A lower bound worked in full for BCl₂⁻ with B–Cl1 at 3.3 Å, (4e, 4o)

The model geometry is C2v, with these bond lengths in Å: each B–Cl 1.92. Angle: Cl1–B–Cl2 102°. From there B–Cl1 is set to 3.3 Å, the pieces moving rigidly. H is the Coulomb Hamiltonian of 4 electrons in the 4 natural orbitals of a ¹A′ CASSCF/cc-pVDZ solution, with 18 inner orbitals (14 a′, 4 a″) kept full.

Orbitals (Cs labels; main atomic weights):
1 (a′): mixed; Cl2 3p 49%, Cl1 3p 43%
2 (a′): on B; B 2s 82%, B 2p 16%
3 (a″): B 2pπ
4 (a′): B 2p

With E_pq = Σ_σ a†_pσ a_qσ, and leaving out the constant energy of the nuclei and inner orbitals, H = Σ h_pq E_pq + ½ Σ (pq|rs)(E_pq E_rs − δ_qr E_ps). The integrals below, rounded to whole millihartrees (mEh), define this finite model, whose lower bounds say nothing about the continuum. Those not related to them by permutation symmetry are zero.
h₁₁ = −1002, h₂₂ = −1205, h₃₃ = −1003, h₄₄ = −988, h₁₂ = 3, h₁₄ = 74, h₂₄ = −16
(11|11) = 314, (22|22) = 497, (33|33) = 520, (44|44) = 517, (11|22) = 213, (11|33) = 219, (11|44) = 231, (22|33) = 482, (22|44) = 480, (33|44) = 464
(12|12) = 5, (13|13) = 2, (14|14) = 19, (23|23) = 103, (24|24) = 100, (34|34) = 27
(11|12) = −2, (11|14) = 19, (11|24) = 9, (12|22) = −3, (12|24) = −17, (12|33) = −2, (12|44) = −3, (13|23) = 1, (13|34) = −5, (14|22) = −54, (14|33) = −51, (14|44) = −60, (22|24) = 1, (23|34) = 3, (24|33) = 5, (24|44) = 8

Enclose its lowest singlet energy E by a trial state and a certificate short enough to check.

Energy bounds are rounded outwards (lower ones down, upper ones up), and floors on eigenvalues and the certificate's constant are rounded down. Gaps come from the printed energies.

The determinant Φ with occupations |2200⟩ has E₀ = 2h₁₁ + 2h₂₂ + (11|11) + (22|22) + 4(11|22) − 2(12|12) = −2761. These orthogonal functions have its spin:
E₃₂²Φ/2, with coupling to Φ (23|23) = 103, lies −2h₂₂ + 2h₃₃ − (22|22) + (33|33) − 4(11|22) + 4(11|33) + 2(12|12) − 2(13|13) = 457 above it
E₄₂²Φ/2, with coupling to Φ (24|24) = 100, lies −2h₂₂ + 2h₄₄ − (22|22) + (44|44) − 4(11|22) + 4(11|44) + 2(12|12) − 2(14|14) = 498 above it
On Φ and these, H − E₀ has the lower triangle [0; 103, 457; 100, 27, 498]. The coefficients 1, −0.2, −0.18 give E ≤ −2761 − 40.8408/1.0724 ≤ −2799.08. Full CI, which is numerically exact, gives E ≤ −2799.383, so the correlation energy E₀ − E is 38.383 mEh.

On 4 electrons, H is a sum over pairs of K = (h + h′)/3 + v, where h and h′ act on the pair's two electrons and v is their repulsion. A singlet has on average 3 singlet and 3 triplet pairs. Each costs at least K's lowest eigenvalue for its spin (the D condition). The normalized pair 11 has 2×(−1002)/3 + 314 = −354.0, and 12 has (−1002 − 1205)/3 + 213 ± 5. Here are K's blocks, as rounded lower triangles, each with a floor on its eigenvalues that was proved by exact elimination.
Singlet 11, 12, 14, 22, 24, 33, 44: [−354.0; −1.4, −517.7; 61.8, 3.7, −413.3; 5.0, −2.8, −24.0, −306.3; 0, −46.3, −2.0, −6.1, −151.0; 2.0, 1.4, −7.1, 103.0, 4.2, −148.7; 19.0, 0, −50.0, 100.0, 3.8, 27.0, −141.7] ≥ −523.8
Singlet 13, 23, 34: [−447.3; 0, −151.0; −31.3, 2.7, −172.7] ≥ −450.9
Triplet 12, 14, 24: [−527.7; 3.7, −451.3; 12.3, −2.0, −351.0] ≥ −528.8
Triplet 13, 23, 34: [−451.3; −2.0, −357.0; 21.3, 3.3, −226.7] ≥ −453.4
So E ≥ −3×523.8 − 3×528.8 = −3157.8, a gap of 934% of the correlation energy.

Holes give the Q condition. The full shell has the Fock elements F₁₁ = −1002 + 314 + 2×213 − 5 + 2×219 − 2 + 2×231 − 19 = 612, F₂₂ = −1205 + 497 + 2×213 − 5 + 2×482 − 103 + 2×480 − 100 = 1434, F₃₃ = −1003 + 520 + 2×219 − 2 + 2×482 − 103 + 2×464 − 27 = 1715, F₄₄ = −988 + 517 + 2×231 − 19 + 2×480 − 100 + 2×464 − 27 = 1733, F₁₂ = −13, F₁₄ = −155 and F₂₄ = 18, and the energy tr(h + F) = 1296. Its 4 holes have −F for h and the same repulsion, and form 3 singlet and 3 triplet pairs.
Singlet 11, 12, 14, 22, 24, 33, 44: [−94.0; 3.3, −464.0; 99.9, 3.0, −531.7; 5.0, 1.9, −24.0, −459.0; 0, −19.3, 1.3, −7.1, −475.7; 2.0, 1.4, −7.1, 103.0, 4.2, −623.3; 19.0, 0, −11.8, 100.0, 2.8, 27.0, −638.3] ≥ −693.6
Singlet 13, 23, 34: [−554.7; 3.3, −464.7; −4.3, 2.0, −658.3] ≥ −658.6
Triplet 12, 14, 24: [−474.0; 3.0, −569.7; −14.7, 1.3, −675.7] ≥ −676.8
Triplet 13, 23, 34: [−558.7; 1.3, −670.7; −5.7, 4.0, −712.3] ≥ −713.0
So E ≥ 1296 − 3×693.6 − 3×713.0 = −2923.8, a gap of 324%.

Subtracting squares first does better. Let γ_pq = ⟨E_pq⟩ and Γ_pq,rs = Σ_στ ⟨a†_pσ a†_qτ a_sτ a_rσ⟩ = Γ_qp,sr = Γ_rs,pq in a real state, so that ⟨H⟩ = Σ h_pq γ_pq + ½ Σ (pr|qs) Γ_pq,rs. ‖B‖² is ⟨B†B⟩ summed over any spin components, P†_pq = a†_p↑a†_q↓ + a†_q↑a†_p↓ (one term if p = q), and σ_pq = a†_p σ a_q with Pauli's matrices.
s₁ = ‖P†₁₁ + 0.45P†₁₄ + 0.05P†₄₄‖² = 1.4075 − 1.2025γ₁₁ − 0.205γ₄₄ − 0.945γ₁₄ + 0.5Γ₁₁,₁₁ + 0.2025Γ₁₄,₁₄ + 0.2025Γ₁₄,₄₁ + 0.00125Γ₄₄,₄₄ + 0.9Γ₁₁,₁₄ + 0.05Γ₁₁,₄₄ + 0.045Γ₁₄,₄₄
s₂ = ‖P†₂₂ + 0.2P†₃₃ + 0.18P†₄₄ + 0.01P†₁₁‖² = 1.0725 − 0.0001γ₁₁ − γ₂₂ − 0.04γ₃₃ − 0.0324γ₄₄ + 0.00005Γ₁₁,₁₁ + 0.5Γ₂₂,₂₂ + 0.02Γ₃₃,₃₃ + 0.0162Γ₄₄,₄₄ + 0.01Γ₁₁,₂₂ + 0.002Γ₁₁,₃₃ + 0.0018Γ₁₁,₄₄ + 0.2Γ₂₂,₃₃ + 0.18Γ₂₂,₄₄ + 0.036Γ₃₃,₄₄
s₃ = ‖σ₁₄ + 0.33σ₂₂‖² = 0.3267γ₂₂ + 3γ₄₄ − 2Γ₁₄,₁₄ − Γ₁₄,₄₁ − 0.3267Γ₂₂,₂₂ − 1.32Γ₁₂,₂₄ − 0.66Γ₁₂,₄₂
s₄ = ‖σ₂₂ + 0.57σ₂₄ − 0.11σ₄₂‖² = 3.0363γ₂₂ + 0.9747γ₄₄ + 3.42γ₂₄ − 3Γ₂₂,₂₂ − 0.674Γ₂₄,₂₄ − 0.337Γ₂₄,₄₂ − 2.76Γ₂₂,₂₄ + 0.3762Γ₂₂,₄₄
s₅ = ‖E₂₄ − 0.42E₁₂ + 0.2E₄₂‖² = 0.2164γ₂₂ + γ₄₄ + 0.1764Γ₁₂,₂₁ + 1.04Γ₂₄,₄₂ − 0.168Γ₁₂,₂₄ − 0.84Γ₁₄,₂₂ + 0.4Γ₂₂,₄₄
s₆ = ‖σ₁₂ + 0.21σ₂₂‖² = 3.1323γ₂₂ − 2Γ₁₂,₁₂ − Γ₁₂,₂₁ − 0.1323Γ₂₂,₂₂ − 1.26Γ₁₂,₂₂
s₇ = ‖P†₁₄ + 0.38P†₂₄‖² = 2.2888 − γ₁₁ − 0.1444γ₂₂ − 1.1444γ₄₄ − 0.76γ₁₂ + Γ₁₄,₁₄ + Γ₁₄,₄₁ + 0.1444Γ₂₄,₂₄ + 0.1444Γ₂₄,₄₂ + 0.76Γ₁₄,₂₄ + 0.76Γ₁₄,₄₂
s₈ = ‖σ₂₂ − 0.21σ₁₂‖² = 3.1323γ₂₂ − 0.0882Γ₁₂,₁₂ − 0.0441Γ₁₂,₂₁ − 3Γ₂₂,₂₂ + 1.26Γ₁₂,₂₂
s₉ = ‖σ₂₂ − 0.33σ₁₄‖² = 3γ₂₂ + 0.3267γ₄₄ − 0.2178Γ₁₄,₁₄ − 0.1089Γ₁₄,₄₁ − 3Γ₂₂,₂₂ + 1.32Γ₁₂,₂₄ + 0.66Γ₁₂,₄₂

In ⟨H⟩ − 153s₁ − 258s₂ − 22.6s₃ − 6s₄ − 31s₅ − 2.4s₆ − 7s₇ − 0.4s₈ − 0.7s₉, these coefficients change:
constant: −1.4075×153 − 1.0725×258 − 2.2888×7 ≥ −508.08
γ₁₁: −1002 + 1.2025×153 + 0.0001×258 + 7 ≈ −810.99
γ₂₂: −1205 + 258 − 0.3267×22.6 − 3.0363×6 − 0.2164×31 − 3.1323×2.4 + 0.1444×7 − 3.1323×0.4 − 3×0.7 ≈ −989.17
γ₃₃: −1003 + 0.04×258 = −992.68
γ₄₄: −988 + 0.205×153 + 0.0324×258 − 3×22.6 − 0.9747×6 − 31 + 1.1444×7 − 0.3267×0.7 ≈ −1045.14
γ₁₂: 6 + 0.76×7 = 11.32
γ₁₄: 148 + 0.945×153 ≈ 292.59
γ₂₄: −32 − 3.42×6 = −52.52
Γ₁₁,₁₁: 157 − 0.5×153 − 0.00005×258 ≈ 80.49
Γ₁₂,₁₂: 213 + 2×2.4 + 0.0882×0.4 ≈ 217.84
Γ₁₂,₂₁: 5 − 0.1764×31 + 2.4 + 0.0441×0.4 ≈ 1.95
Γ₁₄,₁₄: 231 − 0.2025×153 + 2×22.6 − 7 + 0.2178×0.7 ≈ 238.37
Γ₁₄,₄₁: 19 − 0.2025×153 + 22.6 − 7 + 0.1089×0.7 ≈ 3.69
Γ₂₂,₂₂: 248.5 − 0.5×258 + 0.3267×22.6 + 3×6 + 0.1323×2.4 + 3×0.4 + 3×0.7 ≈ 148.5
Γ₂₄,₂₄: 480 + 0.674×6 − 0.1444×7 ≈ 483.03
Γ₂₄,₄₂: 100 + 0.337×6 − 1.04×31 − 0.1444×7 ≈ 68.77
Γ₃₃,₃₃: 260 − 0.02×258 = 254.84
Γ₄₄,₄₄: 258.5 − 0.00125×153 − 0.0162×258 ≈ 254.13
Γ₁₁,₁₄: 38 − 0.9×153 = −99.7
Γ₁₁,₂₂: 5 − 0.01×258 = 2.42
Γ₁₁,₃₃: 2 − 0.002×258 ≈ 1.48
Γ₁₁,₄₄: 19 − 0.05×153 − 0.0018×258 ≈ 10.89
Γ₁₂,₂₂: −6 + 1.26×2.4 − 1.26×0.4 = −3.48
Γ₁₂,₂₄: −34 + 1.32×22.6 + 0.168×31 − 1.32×0.7 ≈ 0.12
Γ₁₂,₄₂: −108 + 0.66×22.6 − 0.66×0.7 ≈ −93.55
Γ₁₄,₂₂: −34 + 0.84×31 = −7.96
Γ₁₄,₂₄: −6 − 0.76×7 = −11.32
Γ₁₄,₄₂: −0.76×7 = −5.32
Γ₁₄,₄₄: −120 − 0.045×153 ≈ −126.89
Γ₂₂,₂₄: 2 + 2.76×6 = 18.56
Γ₂₂,₃₃: 103 − 0.2×258 = 51.4
Γ₂₂,₄₄: 100 − 0.18×258 − 0.3762×6 − 0.4×31 ≈ 38.9
Γ₃₃,₄₄: 27 − 0.036×258 ≈ 17.71
Sharing each, unrounded, among its equal moments gives new integrals, and a new K.
Singlet 11, 12, 14, 22, 24, 33, 44: [−379.69; −0.16, −380.27; −1.54, 0.25, −376.65; 2.42, 0.21, −5.63, −362.44; 0, 2.05, −6.43, 0.74, −126.30; 1.48, 1.41, −7.07, 51.40, 4.24, −152.11; 10.89, 0, −20.76, 38.90, −1.07, 17.71, −188.50] ≥ −380.51
Singlet 13, 23, 34: [−380.22; 0.89, −75.62; −7.24, −0.75, −188.27] ≥ −380.50
Triplet 12, 14, 24: [−384.17; 0.25, −384.03; −1.93, −1.11, −263.84] ≥ −384.37
Triplet 13, 23, 34: [−384.22; −1.11, −281.62; −2.76, 6.75, −242.27] ≥ −384.29
So E ≥ −508.08 − 3×380.51 − 3×384.37 = −2802.72, a gap of 8.7%, and with the short trial state −2802.72 ≤ E ≤ −2799.08.

What each square buys, with the weights optimized afresh each time:
square | E ≥ with those up to it | E ≥ with all but it
s₁ | −2936.1 | −2948.8
s₂ | −2875.2 | −2880.7
s₃ | −2831.1 | −2863.1
s₄ | −2819.2 | −2809.2
s₅ | −2813.5 | −2815.5
s₆ | −2805.2 | −2807.3
s₇ | −2802.3 | −2805.2
s₈ | −2802.1 | −2802.3
s₉ | −2802.0 | −2802.1

A semidefinite program over all squares of aa, a†a† and a†a (DQG) certifies −2799.403 (a gap of 0.052%, in 0.02 s). Adding T1 and T2′, the sums of two squares of cubic operators whose three-electron terms cancel, gives −2799.384 (exact but for rounding).